Classical Heisenberg spins on the two-sublattice honeycomb lattice, with J₁, J₂ and J₂′

The infinite two-sublattice honeycomb lattice consists of the integer points (x, y) with x − y ≡ 1 (type A) or 2 (type B) mod 3, with metric R² = x² + xy + y². Each site has a classical unit vector S in three dimensions, and H = Σ J Sᵢ·Sⱼ, counting each pair once, with couplings labelled by symmetry class.

class | R² | example | pairs per site
1 | 1 | (1,0) to (0,1), A–B | 3/2
2 | 3 | (1,0) to (0,2), A–A | 3/2
2′ | 3 | (2,0) to (0,1), B–B | 3/2

Bound the ground-state energy per site, E₀, for (J₁, J₂, J₂′) = (4, 1, 1), (8, 1, 7), (−1, 1, 1) and (−4, 2, −1).

Upper bounds given as decimals are rounded up. Gaps come from the printed bounds.

The Luttinger–Tisza method relaxes |S| = 1 on every site to ⟨|S|²⟩ = 1 on average. The energy is then a quadratic form in Fourier modes, so E₀ ≥ min λ(k), where λ is the lowest eigenvalue of Λ = ½ Σ J e^(ik·r), summed over the separations r from one sublattice to another. Here k·r = ux + vy, and the sublattices are those of (1,0) and (0,1). The nonzero upper entries are
Λ₁₁ = J₂(cos(2u−v) + cos(u+v) + cos(u−2v))
Λ₁₂ = (1/2)J₁(e^(iu) + e^(−iv) + e^(i(−u+v)))
Λ₂₂ = J₂′(cos(2u−v) + cos(u+v) + cos(u−2v))

Symmetric points of the zone, with some exact eigenvalues, are:
k₁ = (0°, 0°)
k₂ = (120°, 0°): −3J₂′/2, −3J₂/2
k₃ = (120°, 60°)

For (4, 1, 1), in terms of each class's mean C = ⟨Sᵢ·Sⱼ⟩, the energy per site is E = 6C₁ + (3/2)C₂ + (3/2)C₂′ ≥ −9. A squared sum of the spins a, b, c, … of a cluster is never negative, and averaging it over the cluster's symmetry images constrains these means. Brackets give the classes of its pairs.
On the centred triangle a (1,−1), b (1,0), c (2,0), d (0,1) [ab, bc, bd in class 1; ac, ad, cd in 2′], L₁ = ⟨|a + 2b + c + d|²⟩ = 7 + 12C₁ + 6C₂′ ≥ 0.
On the centred triangle a (1,0), b (−1,1), c (0,1), d (0,2) [ac, bc, cd in 1; ab, ad, bd in 2], L₂ = ⟨|a + b + 2c + d|²⟩ = 7 + 12C₁ + 6C₂ ≥ 0. So E + 7/2 = (1/4)L₁ + (1/4)L₂ ≥ 0.
In floating point, λ = −3, −3/2, −3 at the symmetric points. The least found is −7/2, at k = (60°, 0°).
Coplanar spins at azimuth k·r + φ on the site at r (one φ for each sublattice), with k = (0°, 60°), φ = (0°, 180°), all at polar angle 90° (as whenever none is given), have C = (−2/3, 1/6, 1/6) and E = −7/2. So E₀ = −7/2. Relative to the size of the upper bound, the gaps were 157% (bonds) and 0 (squares).

For (8, 1, 7), E = 12C₁ + (3/2)C₂ + (21/2)C₂′ ≥ −24.
On the sites of L₁, ⟨|a + b + c + d|²⟩ = 4 + 6C₁ + 6C₂′, so L₃ = 2 + 3C₁ + 3C₂′ ≥ 0.
On the sites of L₂, ⟨|a + b + c + d|²⟩ = 4 + 6C₁ + 6C₂, so L₄ = 2 + 3C₁ + 3C₂ ≥ 0. So E + 8 = (7/2)L₃ + (1/2)L₄ ≥ 0.
Here λ = −3, −21/2, −9 at the symmetric points. The least found is −21/2, at k₂. That is weaker than the bound so far. The eigenvector at (120°, 0°) would need |S|² = (0, 2) on the sublattices.
Lyons and Kaplan fix ⟨|S|²⟩ on each type of site, so a shift of Λ’s diagonal that sums to zero costs unit spins nothing. Adding −3 on A and 3 on B lifts the least λ to −8, at k₃.
Collinear spins with k = (180°, 0°), φ = (0°, 0°) have C = (−1/3, −1/3, −1/3) and E = −8. So E₀ = −8. The gaps were 200% (bonds) and 0 (squares).

For (−1, 1, 1), E = −(3/2)C₁ + (3/2)C₂ + (3/2)C₂′ ≥ −9/2.
On the sites of L₁, L₅ = ⟨|2a − b + 2c + 2d|²⟩ = 13 − 12C₁ + 24C₂′ ≥ 0.
On the sites of L₂, L₆ = ⟨|2a + 2b − c + 2d|²⟩ = 13 − 12C₁ + 24C₂ ≥ 0. So E + 13/8 = (1/16)L₅ + (1/16)L₆ ≥ 0.
Here λ = 3/2, −3/2, −3/2 at the symmetric points. The least found is −13/8, at k = (102.8°, −3.7°).
Coplanar spins with k = (104.5°, 0°), φ = (0°, 0°) have C = (0.16641, −0.45846, −0.45846) and E ≤ −1.6249. So −13/8 ≤ E₀ ≤ −1.6249. The gaps were 177% (bonds) and 0.0062% (squares, at the level of rounding).

For (−4, 2, −1), E = −6C₁ + 3C₂ − (3/2)C₂′ ≥ −21/2.
On the sites of L₂, L₇ = ⟨|a + b − 2c + d|²⟩ = 7 − 12C₁ + 6C₂ ≥ 0. So E + 5 = (1/2)L₇ + (3/2)(1 − C₂′) ≥ 0.
Here λ = −6, −3, −3 at the symmetric points. The least found is −6, at k₁. That is weaker than the bound so far. The eigenvector at (0°, 0°) would need |S|² = (2/5, 8/5) on the sublattices.
Adding −2 on A and 2 on B lifts the least λ to −5, at k₁ and k₂.
Collinear spins with k = (0°, 0°), φ = (0°, 0°) have C = (1, 1, 1) and E = −9/2. Noncoplanar spins with k = (120°, 0°), φ = (0°, 180°) and polar angles (48.2°, 0°) have C = (0.66653, 0.16640, 1) and E ≤ −4.9999. So −5 ≤ E₀ ≤ −4.9999. The gaps were 110% (bonds) and 0.0020% (squares, at the level of rounding).